Relaxation rate of a birth–death process with saturable gain

A count n = 0, 1, 2, … rises by one at rate b(n) = 6n²/(n² + 16) + 2(n + 1)/(n + 4) (cooperative self-activation + saturable gain) and falls by one at rate d(n) = 0.5 min(n, 2) + max(n − 2, 0) (service + impatience). Bound the generator's gap Δ, with no cut-off on n.

Bounds are rounded outwards (lower ones down, upper ones up), and the constant B in Hardy's inequality is rounded up. Percentages come from the printed bounds.

For any observable f, the differences f(n+1) − f(n) decay under a tridiagonal matrix whose row n is −d(n), a(n) = b(n) + d(n+1), −b(n+1). Constants drop out, so its lowest level is Δ. A positive trial vector with successive ratios v(n) gives Chen's Barta-type bound Δ ≥ inf κ(n), κ = a(n) − d(n)/v(n−1) − b(n+1)v(n).
With v = 1, κ = (n⁶ + 11n⁵ + 65n⁴ + 165n³ − 802n² − 1808n + 1888)/[(n + 5)(n + 4)(n² + 2n + 17)(n² + 16)] for n ≥ 2, and runs −13/85, −93/170, −18/175, 37/700, 0.258, 0.438, …. Its least value is at n = 1, and gives no bound.

From π(n+1)/π(n) = b(n)/d(n+1), the equilibrium π runs 0.071, 0.071, 0.082, 0.091, 0.10, 0.106, 0.106, 0.098, 0.084, 0.066, 0.048, 0.032, 0.020, 0.012, 0.0065, 0.0034, …, with median 5. Hardy's inequality gives Δ ≥ 1/(4B), where B is the largest product of a tail's probability and the resistance Σ1/(πb) between it and the median. From the unrounded π, the largest on each side are 0.0714 × 51.4 for n ≤ 0 and 0.275 × 5.30 for n ≥ 8. So Δ ≥ 1/(4 × 3.67) ≥ 0.0681.

To force κ ≥ x, take p(n) = b(n+1)v(n) from the pivots p(n) = a(n) − x − b(n)d(n)/p(n−1). Long values of b, d and a are shown to five digits, but used unrounded:
n | b | d | a | p at x = 0.234, rounded down | at 0.235, up
0 | 0.5 | 0 | 1 | 0.766 | 0.765
1 | 98/85 | 0.5 | 183/85 | 1.1663 | 1.1644
2 | 2.2 | 1 | 4.2 | 2.0796 | 2.0757
3 | 578/175 | 2 | 1103/175 | 2.8924 | 2.8855
4 | 4.25 | 3 | 8.25 | 3.6078 | 3.5964
5 | 614/123 | 4 | 1229/123 | 4.2233 | 4.2048
6 | 361/65 | 5 | 751/65 | 4.7446 | 4.7147
7 | 4274/715 | 6 | 9279/715 | 5.1843 | 5.1355
8 | 6.3 | 7 | 14.3 | 5.5595 | 5.4778
9 | 6.5488 | 8 | 15.549 | 5.8912 | 5.7497
10 | 1369/203 | 9 | 3399/203 | 6.2072 | 5.9528
11 | 4726/685 | 10 | 17.899 | 6.5503 | 6.0744
12 | 7.025 | 11 | 19.025 | 6.9938 | 6.0686
13 | 7.1281 | 12 | 20.128 | 7.6636 | 5.7981
14 | 1147/159 | 13 | 3373/159 | – | 4.8046
15 | 7.2859 | 14 | 22.286 | – | 0.82077
16 | 1249/170 | 15 | 3969/170 | – | −111.15
As p(13) ≥ b(14), continue with v = 1. Then κ(14 + j) − 0.234 ≥ (383j⁶ + 36385j⁵ + 1445123j⁴ + 30670655j³ + 365863602j² + 2317329220j + 6062996712)/[500(j + 19)(j + 18)(j² + 28j + 212)(j² + 30j + 241)] ≥ 0, so Δ ≥ 0.234. The pivot −111.15 shows that a finite block has a level at or below 0.235, so Δ ≤ 0.235.

The same two tests, with x optimized:
pivots kept | tail v | Δ ≥ | Δ ≤ | width over the best upper bound | seconds
3 | 1 | none | 0.472 | – | 0.4
6 | 1 | 0.101 | 0.307 | 88% | 0.4
9 | 1 | 0.217 | 0.257 | 17% | 0.3
13 | 1 | 0.23388 | 0.2374 | 1.5% | 0.3
16 | 1 | 0.234607 | 0.23500 | 0.17% | 0.4
19 | 1 | 0.234659 | 0.234687 | 0.012% | 0.4
22 | 1 | 0.234661 | 0.234664 | 0.0013% | 0.4

So 0.234661 ≤ Δ ≤ 0.234664, a width of 0.0013% of the upper bound. Hardy reaches 29% of that bound. The test function n has ⟨b⟩/Var n ≈ 4.55/11.6, about 1.67 times that bound (uncertified).